Spin conditions in density-matrix bounds: the borylmethyl radical (H₂BCH₂), (5e, 6o)

The model geometry is planar C2v, with these bond lengths in Å: B–C 1.54; C–H1, C–H2 1.09; B–H3, B–H4 1.20. Angles: H1–C–B 123°, H3–B–C 120°. H is the Coulomb Hamiltonian of 5 electrons in the 6 natural orbitals of a ²B₁ CASSCF/cc-pVDZ solution, with 5 inner orbitals (4 a₁, 1 b₂) kept full. This finite model is defined by its integrals in double precision, and its lower bounds say nothing about the continuum.

Orbitals (C2v labels; main atomic weights):
1 (b₂): σ(B–H); H3/H4 1s 50%, B 2p 49%
2 (a₁): σ(B–H); H3/H4 1s 51%, B 2s 29%
3 (b₁): π(B–C); C 2p 81%, B 2p 18%
4 (a₁): σ*(B–H); H3/H4 1s 47%, B 2s 36%
5 (b₂): σ*(B–H); H3/H4 1s 48%, B 2p 44%
6 (b₁): π*(B–C); B 2p 63%, C 2p 12%, non-valence 25%

The determinant Φ with occupations |221000⟩ and unpaired spins up lies at −64.8259 hartree. E is H's lowest doublet eigenvalue, in millihartree (mEh) from there, and −E will be called the correlation energy. How much does each way of imposing the spin tighten the lower bound, and can the bounds order the doublet and the quartet of this H?

Energy bounds are rounded outwards (lower ones down, upper ones up). The gaps and percentages that follow come from the printed numbers.

⟨H⟩ is linear in the one- and two-electron density matrices (the moments), so its minimum under conditions that every state obeys is a lower bound, here certified in interval arithmetic. The minimizing moments are called the optimum. With annihilators a, occupations n = a†a and their total N, ⟨B†B⟩ ≥ 0 for any linear combination B of monomials aa (D), a†a† (Q) or a†a (G). For aaa (T1) or a†aa (T2), the three-electron terms cancel in ⟨B†B + BB†⟩ ≥ 0. T2′ is ⟨B†B + CC†⟩ ≥ 0, where C is of type a†aa and B adds single annihilators to it.

Full CI (54 ²B₁ functions) gives a state Ψ with the leading weights |221000⟩ 0.980, |111110⟩ 0.0072, |021020⟩ 0.0031, |201200⟩ 0.0029, |201002⟩ 0.0027, |021200⟩ 0.0023 and occupations 1.981, 1.979, 1.000, 0.018, 0.015, 0.007. Ψ proves E ≤ −32.460 and is numerically exact, so a lower bound's gap to that is its own slack. The lowest quartet (⁴B₂, led by |121001⟩ 0.976, |111101⟩ 0.012) is at most 410.944 and the lowest sextet (⁶B₂, led by |111101⟩ 0.9885, |011111⟩ 0.0115) is at most 989.6.

With only ⟨X(N − 5)⟩ = 0, for X = 1 or a†a, every spin is admitted. ⟨X(S_z − 1/2)⟩ = 0 admits every S ≥ 1/2. ⟨S²⟩ = 3/4 can also be put on spin-averaged moments. One can also fix ⟨S²⟩ together with any S_z of the doublet. In the top component, S_z = 1/2, which is Ψ's and has 3 ↑ and 2 ↓ electrons, ⟨S₋S₊⟩ = 3/4 − 1/2×3/2 = 0, so ⟨XS₊⟩ = 0 as well.

Lower bounds on E, with gaps over the correlation energy:
imposed | moments | DQG | DQG+T1 | DQG+T1+T2′ | seconds | ⟨S²⟩ at DQG
no spin | 120 | −35.35 (8.9%) | −33.661 (3.7%) | −32.483 (0.071%) | 0.1/0.2/0.7 | 0.74
S², averaged | 120 | −35.35 (8.9%) | −33.637 (3.6%) | −32.483 (0.071%) | 0.1/0.2/0.6 | 0.75
S_z = 1/2 alone | 276 | −34.46 (6.2%) | −32.726 (0.82%) | −32.466 (0.018%) | 0.3/0.5/1.9 | 0.75
S², S_z = 1/2, S₊ | 276 | −34.432 (6.1%) | −32.706 (0.76%) | −32.466 (0.018%) | 0.2/0.4/1.8 | 0.75

The top component closes 32% of the averaged DQG gap.

Even in the top component, the DQG optimum violates T1, for example on orbitals 1, 2 [σ(B–H)], 3 [π(B–C)] and 4, 5 [σ*(B–H)]. Take B₁ = a₄↑a₃↑a₂↑ and B₂ = a₅↑a₃↑a₁↑ (braces are anticommutators).
rounded mean of | Ψ | DQG
{B₁†, B₁} = n₂↑n₃↑n₄↑ + (1−n₂↑)(1−n₃↑)(1−n₄↑) = 1 − n₂↑ − n₃↑ − n₄↑ + n₂↑n₃↑ + n₂↑n₄↑ + n₃↑n₄↑ | 0.0037 | 0.0026
{B₂†, B₂} = n₁↑n₃↑n₅↑ + (1−n₁↑)(1−n₃↑)(1−n₅↑) | 0.0021 | 0.0004
{B₁†, B₂} = [n₃↑ + (1−n₃↑)]a†₂↑a†₄↑a₅↑a₁↑ = a†₂↑a†₄↑a₅↑a₁↑ | 0.0028 | 0.0020
For B = B₁ − B₂, the last column gives ⟨B†B + BB†⟩ = 0.0026 + 0.0004 − 2×0.0020 = −0.0010, against 0.0002 in Ψ. Alone, this 2×2 block gives E ≥ −34.310, closing 6.2% of the gap.

There too, the DQG optimum violates T2, for example on orbitals 1, 2 [σ(B–H)] and 4, 5 [σ*(B–H)]. Take B₁ = a†₂↓a₄↓a₁↑ and B₂ = a†₂↓a₅↓a₂↑.
rounded mean of | Ψ | DQG
{B₁†, B₁} = n₁↑(1−n₂↓)n₄↓ + (1−n₁↑)n₂↓(1−n₄↓) = n₂↓ − n₁↑n₂↓ + n₁↑n₄↓ − n₂↓n₄↓ | 0.0066 | 0.0078
{B₂†, B₂} = n₂↑(1−n₂↓)n₅↓ + (1−n₂↑)n₂↓(1−n₅↓) | 0.0030 | 0.0007
{B₁†, B₂} = [(1−n₂↓) + n₂↓]a†₁↑a†₄↓a₅↓a₂↑ = a†₁↑a†₄↓a₅↓a₂↑ | 0.0041 | 0.0049
In the last column the cross term's size exceeds the Cauchy–Schwarz limit √(0.0078×0.0007) = 0.0023. For B = B₁ − 2B₂, ⟨B†B + BB†⟩ = 0.0078 + 4×0.0007 − 4×0.0049 = −0.0090, against 0.0022 in Ψ. Alone, this 2×2 block gives E ≥ −34.326, closing 5.4% of the gap.

With averaged moments, the DQG optimum violates T1, for example on orbitals 1, 2 [σ(B–H)], 4, 5 [σ*(B–H)] and 6 [π*(B–C)]. Take B₁ = a₆↑a₅↑a₁↑ and B₂ = a₆↑a₄↑a₂↑.
rounded mean of | averaged Ψ | DQG
{B₁†, B₁} = n₁↑n₅↑n₆↑ + (1−n₁↑)(1−n₅↑)(1−n₆↑) = 1 − n₁↑ − n₅↑ − n₆↑ + n₁↑n₅↑ + n₁↑n₆↑ + n₅↑n₆↑ | 0.0038 | 0.0048
{B₂†, B₂} = n₂↑n₄↑n₆↑ + (1−n₂↑)(1−n₄↑)(1−n₆↑) | 0.0022 | −0.0001
{B₁†, B₂} = [n₆↑ + (1−n₆↑)]a†₁↑a†₅↑a₄↑a₂↑ = a†₁↑a†₅↑a₄↑a₂↑ | 0.0028 | 0.0022
The last column's −0.0001 for B₂ is already impossible, and the cross term makes it worse. For B = B₁ − 2B₂, ⟨B†B + BB†⟩ = 0.0048 − 4×0.0001 − 4×0.0022 = −0.0044, against 0.0014 in the averaged Ψ.

The quartet is bounded with averaged moments and ⟨S²⟩ = 15/4. With the top component's bounds and the two trial energies, that encloses its height above the doublet.
conditions | quartet ≥ | at least | at most
DQG | 331.9 | 331.9 − (−32.460) = 364.360 | 410.944 − (−34.432) = 445.376
DQG+T1 | 346.2 | 346.2 − (−32.460) = 378.660 | 410.944 − (−32.706) = 443.650
DQG+T1+T2′ | 349.0 | 349.0 − (−32.460) = 381.460 | 410.944 − (−32.466) = 443.410
DQG proves that the doublet is the lower of the two in these orbitals, and the last rung pins the splitting to a width of 61.950, or 14% of the trial energies' difference.